15 pairs in 30 evenly spaced levels, with a repulsion that is offset near the Fermi level

A grain has 30 twofold levels at ε₁, …, ε₃₀ = 0, 1, …, 29. With b_i† creating a pair in level i and n_i = b_i†b_i = 0 or 1, H = Σ 2ε_i n_i − Σ G_ij b_i†b_j, where G_ij = 0.3 if both i and j lie in 14…17, and −0.3 otherwise. Bound the lowest energy E of 30 electrons that are all paired (1.6×10⁸ states).

Bounds are rounded outwards (lower ones down, upper ones up). Gaps come from the printed numbers.

The best single filling of 15 levels gives E ≤ 210 + 3.3 = 213.3. Second-order perturbation theory lowers that by 0.3²/2 + 0.3²/4 + 0.3²/4 + 0.3²/5.4 + … (225 terms) ≈ 0.915, to 212.385, which the bounds below show to be under E. ⟨H⟩ is linear in the positive matrix P_ij = ⟨b_i†b_j⟩ of trace 15, and a single pair's energies are ≥ 0.18, 2.20, 4.21, 6.22, …, so E ≥ 15·0.18 = 2.70. Yang's cap of 15·16/30 = 8 on P's eigenvalues gives E ≥ 8·0.18 + 7·2.20 ≥ 16.84.

Projected BCS gives E ≤ 212.759, a gain of 0.541 on the single filling, and gaps are shares of that. Minimizing ⟨H⟩ under more and more conditions that every state obeys (⪰ 0 marks a Gram matrix) gives lower bounds:
(1) P ⪰ 0, ⟨n_i⟩ ≤ 1 and Σ⟨n_i⟩ = 15 (465 moments, 0.3 s): E ≥ 206.722, gap 1116%. This optimum has |P(14,15)| = 0.87, above √((1 − ⟨n₁₄⟩)(1 − ⟨n₁₅⟩)) = √((1 − 1.00)(1 − 0.76)), which (2) forbids.
(2) Holes, ⟨b_i b_j†⟩ ⪰ 0 (465 moments, 0.3 s): E ≥ 212.440, gap 59%.
(3) Positive density matrices for all 435 sets of two levels (900 moments, 2 s): E ≥ 212.440, no gain to these digits.
(4) ⟨n_i n_j⟩ ⪰ 0 and Σ_j ⟨n_i n_j⟩ = 15⟨n_i⟩ (900 moments, 2 s): E ≥ 212.440, no gain to these digits. This optimum violates (5), with the eigenvalue −0.0055 at k = 15.
(5) The 60 matrices ⟨m b_i†b_j + (1 − m) b_j b_i†⟩ ⪰ 0, with m = n_k or 1 − n_k and i, j ≠ k (900 moments, 6 s): E ≥ 212.445, gap 58%.
At (5), dropping (2) gives 212.422, (3) gives 212.440 and (4) gives 212.445.

Some of the moments at some of these optima (uncertified), beside the trial states':
optimum | (1) | (2) | (4) | (5) | projected BCS
⟨n₁⟩ | 1.00 | 1.00 | 1.00 | 1.00 | 1.00
⟨n₁₂⟩ | 1.00 | 1.00 | 1.00 | 1.00 | 1.00
⟨n₁₃⟩ | 1.00 | 0.99 | 0.99 | 0.99 | 1.00
⟨n₁₄⟩ | 1.00 | 0.97 | 0.97 | 0.97 | 1.00
⟨n₁₅⟩ | 0.76 | 0.92 | 0.92 | 0.93 | 1.00
⟨n₁₆⟩ | 0.17 | 0.08 | 0.08 | 0.07 | 0.002
⟨n₁₇⟩ | 0.07 | 0.03 | 0.03 | 0.03 | 0.001
⟨n₁₈⟩ | 0.00 | 0.01 | 0.01 | 0.01 | 0.002
⟨n₁₉⟩ | 0.00 | 0.003 | 0.003 | 0.004 | 0.002
⟨n₃₀⟩ | 0.00 | 0.0006 | 0.0006 | 0.0006 | 0.0005
P(15,1) | −0.18 | −0.002 | −0.002 | −0.002 | 0.0009
P(15,14) | 0.87 | 0.05 | 0.05 | 0.04 | 0.001
P(15,16) | 0.36 | 0.24 | 0.24 | 0.21 | −0.01
P(15,17) | 0.23 | 0.14 | 0.14 | 0.13 | −0.01
P(15,30) | 0.00 | −0.01 | −0.01 | −0.01 | −0.01
P's top eigenvalue | 2.50 | 1.13 | 1.13 | 1.11 | 1.03

In all, E is 212.445 to 212.759, with the lower bound from step (5), whose own certificate isn't printed. Other sectors are bounded by separate runs of step (5) and of the trial states. A single electron added to level 16 blocks it and brings ε = 15, for an energy of 227.674 to 227.786, while 15 pairs have 212.445 to 212.759 and 16 have 242.197 to 242.438. The first minus the mean of the other two, an odd–even difference, is 0.075 to 0.465, so an unpaired electron in this level costs energy.